Bounds on the magnetization of the infinite-U Hubbard model on a chain with four-rings and four sites per cell at n = 1/2

Spin-½ electrons move on an infinite one-dimensional lattice with sites A, B, C and D in each cell, and the operators c are projected so that no site is doubly occupied. Each cell's bonds, with the far end's cell offset in brackets, are of four types:
  α: A–B, A–D
  β: B–C, C–D
  γ: B–B(1), D–D(1)
  δ: C–C(1)
Coordination numbers are 2 for A, and 4 for B, C and D.

  H = −Σ_bonds t T_ij,

with T_ij = Σ_σ (c†_iσ c_jσ + h.c.) and n_i = n_i↑ + n_i↓. Here t = 1. There are n = 1/2 electrons per site, or 2 per cell. Let m be twice the total Sᶻ per site, and e(m) the lowest energy per site at that m. How large can m be in a ground state, with and without a field term −b m?

Bounds are rounded outwards (lower ones down, upper ones up), and the lines' intercepts down. Percentages come from the printed numbers.

Lower bounds come from Anderson's argument. In a symmetry-averaged state equivalent terms have equal means, so one cell of H − μ Σ n_i − 2bSᶻ has the same mean as any cluster operator h with the same total coefficient for each type of term. That mean is at least the lowest level of h over all particle numbers. The equivalent sites are B ~ D. The coefficients are optimized on the sites A0 B0 C0 B1 C1, and then on B0 C0 D0 A1 B1 C1 D1 B2 C2 D2, there with T_ij and S_i·S_j allowed on further pairs (S_i the spin at i), in 9 s a point. Sites are named by position, so B1 is site B of cell 1. Upper bounds are from matrix-product states of bond dimension up to 56. The gap between the two is given relative to the energy 0.821 that the lowest trial state gains over uncorrelated sites, filled at random. These have energy 0.

At m = 1/8, with sites numbered from 1 as listed, the coefficients on five sites, at μ = 0.12 and b = 0.04, round to
  h = −2 T_12 − 1.62 T_23 − 0.38 T_45 − 2 T_24 − T_35 − 0.12 n_1 − 0.15 n_2 − 0.09 n_4 − 0.02 n_3 − 0.1 n_5 − 0.08 Sᶻ_1 + 0.06 Sᶻ_2 − 0.22 Sᶻ_4 − 0.18 Sᶻ_3 + 0.1 Sᶻ_5.
With 0, 1, 2, … electrons the lowest levels are about 0.00, −3.48, −4.671, −4.676, −3.91, −0.80. The proved minimum gives e ≥ [−4.6764 + 0.12 × 2 + 0.04 × 0.5]/4 ≥ −1.105. A separate certificate, not shown, has less rounded coefficients, and its own minimum over all particle numbers gives −1.104.

At m = 3/8, the coefficients on five sites, at μ = −0.13 and b = 0.26, round to
  h = −2 T_12 − 1.37 T_23 − 0.63 T_45 − 2 T_24 − T_35 + 0.13 n_1 + 0.01 n_2 + 0.25 n_4 + 0.08 n_3 + 0.05 n_5 − 0.52 Sᶻ_1 − 0.63 Sᶻ_2 − 0.41 Sᶻ_4 − 0.18 Sᶻ_3 − 0.34 Sᶻ_5.
The levels are about 0.00, −3.42, −4.330, −4.329, −3.62, −0.52. The proved minimum gives e ≥ [−4.3302 − 0.13 × 2 + 0.26 × 1.5]/4 ≥ −1.051. A separate certificate with less rounded coefficients gives −1.050.

The table's other lower bounds, including all those on 10 sites, come from separate certificates that are not shown. Unless stated otherwise, what follows uses the better lower bound in each row. Full polarization is m = 1/2. Each certificate holds at every m, as a line of slope b below e(m).
m | lower bound, 5 sites | lower bound, 10 sites | upper bound | gap | the better bound's line
0 | −1.106 | −0.898 | −0.818 | 9.7% | −0.898
1/8 | −1.104 | −0.898 | −0.817 | 9.9% | −0.899 + 0.001m
1/6 | −1.099 | −0.898 | −0.821 | 9.4% | −0.899 + 0.002m
1/4 | −1.082 | −0.898 | −0.814 | 10% | −0.9 + 0.008m
1/3 | −1.061 | −0.891 | −0.813 | 9.5% | −0.963 + 0.214m
3/8 | −1.050 | −0.880 | −0.805 | 9.1% | −0.975 + 0.253m
1/2 | −1.017 | −0.847 | −0.786 | 7.4% | –
At full polarization any large enough b will do, so no line is listed.

Without a field, no line may lie above a trial energy at the ground state's m. Here the state with m = 1/6 reaches −0.821, and the table's lines give no useful limit on m. By convexity and spin reversal e(0) is the minimum, so full polarization costs at most −0.786 + 0.898 = 0.112 per site. These bounds do not show that it costs anything.

Convexity also brackets the field that holds a given m between chords (lower limits under 0.01 are left out):
  m = 1/8: b ≤ (−0.786 + 0.898)/0.375 ≤ 0.30
  m = 1/6: b ≤ (−0.786 + 0.898)/(1/3) ≤ 0.34
  m = 1/4: b ≤ (−0.786 + 0.898)/0.25 ≤ 0.45
  m = 1/3: b ≤ (−0.786 + 0.891)/(1/6) ≤ 0.63
  m = 3/8: b ≤ (−0.786 + 0.880)/0.125 ≤ 0.76